Proving the ground-state spin of a seven-site cluster with 10 bonds as a site energy varies

The seven sites have one orbital each, and the 10 bonds are 1–2–3–4–5–6, 1–4, 1–5, 2–5, 3–5 and 5–7. The Hamiltonian is H = −t Σ hᵢⱼ + U Σ nᵢ↑nᵢ↓, where hᵢⱼ = Σσ (c†ᵢσ cⱼσ + h.c.) hops along a bond. Here t = 1 and U = 8, so energies are in units of t.

Let H(λ) be this Hamiltonian with the energy of sites 1, 2 and 3 lowered by λ. E(S) is the finite model's lowest energy with seven electrons and total spin S. Which spin is lowest at each point of 3 ≤ λ ≤ 6?

Lower bounds are rounded down, intervals where the spin is proved are rounded inwards, and those that contain a crossing outwards. Percentages come from the printed intervals.

Values on a grid prove nothing in between, but each E is a minimum of functions linear in λ, and so is concave. It therefore lies above the chord through any two lower bounds, between their points, and below the straight line ⟨H(λ)⟩ of any one trial state, whose slope is that state's occupation of the shifted sites, with a minus sign. The lower bounds below come from verified Cholesky factorizations (the numbers of multiplets are 784 for S = 1/2 and 392 for S = 3/2; 1.6 s in all), and the lines from the lowest state at each point, rounded upwards.

λ | E(1/2) ≥ | line above E(1/2) | E(3/2) ≥ | line above E(3/2) | other spins ≥
3 | −11.5266 | −2.3799 − 3.0488λ | −11.3864 | −2.107 − 3.093λ | −10.9747
4 | −14.5953 | −2.2247 − 3.0926λ | −14.5154 | −1.8219 − 3.1733λ | −14.1854
4.32 | −15.5883 | −2.1317 − 3.1149λ | −15.5840 | −0.888 − 3.4018λ | −15.2325
4.5 | −16.1504 | −2.0587 − 3.1314λ | −16.1996 | −0.7267 − 3.4384λ | −15.8265
5 | −17.9185 | 0.1898 − 3.6216λ | −17.9463 | −0.1912 − 3.551λ | −17.4970
5.3 | −19.0161 | 0.5726 − 3.6959λ | −19.0226 | 0.1872 − 3.6244λ | −18.5150
5.5 | −19.7603 | 0.841 − 3.7456λ | −19.7525 | 0.4594 − 3.6748λ | −19.2005
6 | −21.6638 | 1.5415 − 3.8675λ | −21.6218 | 1.1927 − 3.8024λ | −20.9396

The lines above E(1/2) from λ = 3 and 4 meet at λ ≈ 3.54338, at a height of −13.1830. The nearest rival chord, under E(3/2), is at −13.0866 there and clears both ends too, so S = 1/2 on that whole interval. Between λ = 5.5 and 5.3, the chord under E(3/2) minus the line 0.841 − 3.7456λ above E(1/2) goes from 0.0073 to −0.01192, which gives S = 1/2 from 5.5 down to 5.425. Between λ = 5.3 and 5.5, the chord under E(1/2) minus the line 0.1872 − 3.6244λ above E(3/2) goes from 0.00602 to −0.0133, which gives S = 3/2 from 5.3 up to 5.362. The points were chosen one at a time, each near the middle of a stretch that was still open, skipping any where the two lowest E(S) nearly tie numerically at both ends. Using every interval's chords and the lines from its two ends, they decide this much:

point added | proved | share of the range left open
3 and 6 | S = 1/2 on (3, 3.38) and (5.91, 6) | 84%
5 | S = 1/2 on (3, 3.6) and (5.79, 6); S = 3/2 on (4.93, 5.14) | 66%
4 | S = 1/2 on (3, 4.23) and (5.79, 6); S = 3/2 on (4.88, 5.14) | 43%
4.5 | S = 1/2 on (3, 4.29) and (5.79, 6); S = 3/2 on (4.36, 5.14) | 24%
5.5 | S = 1/2 on (3, 4.29) and (5.45, 6); S = 3/2 on (4.36, 5.2) | 11%
5.3 | S = 1/2 on (3, 4.29) and (5.43, 6); S = 3/2 on (4.36, 5.36) | 4.7%
4.32 | S = 1/2 on (3, 4.333) and (5.425, 6); S = 3/2 on (4.337, 5.362) | 2.2%

The doublet and the quartet cross somewhere in 4.333 ≤ λ ≤ 4.337. At λ = 4.32 their lines' slopes are −3.1149 and −3.4018, so raising λ favours the quartet. The quartet and the doublet cross somewhere in 5.362 ≤ λ ≤ 5.425. At λ = 5.3 their lines' slopes are −3.6244 and −3.6959, so raising λ favours the doublet.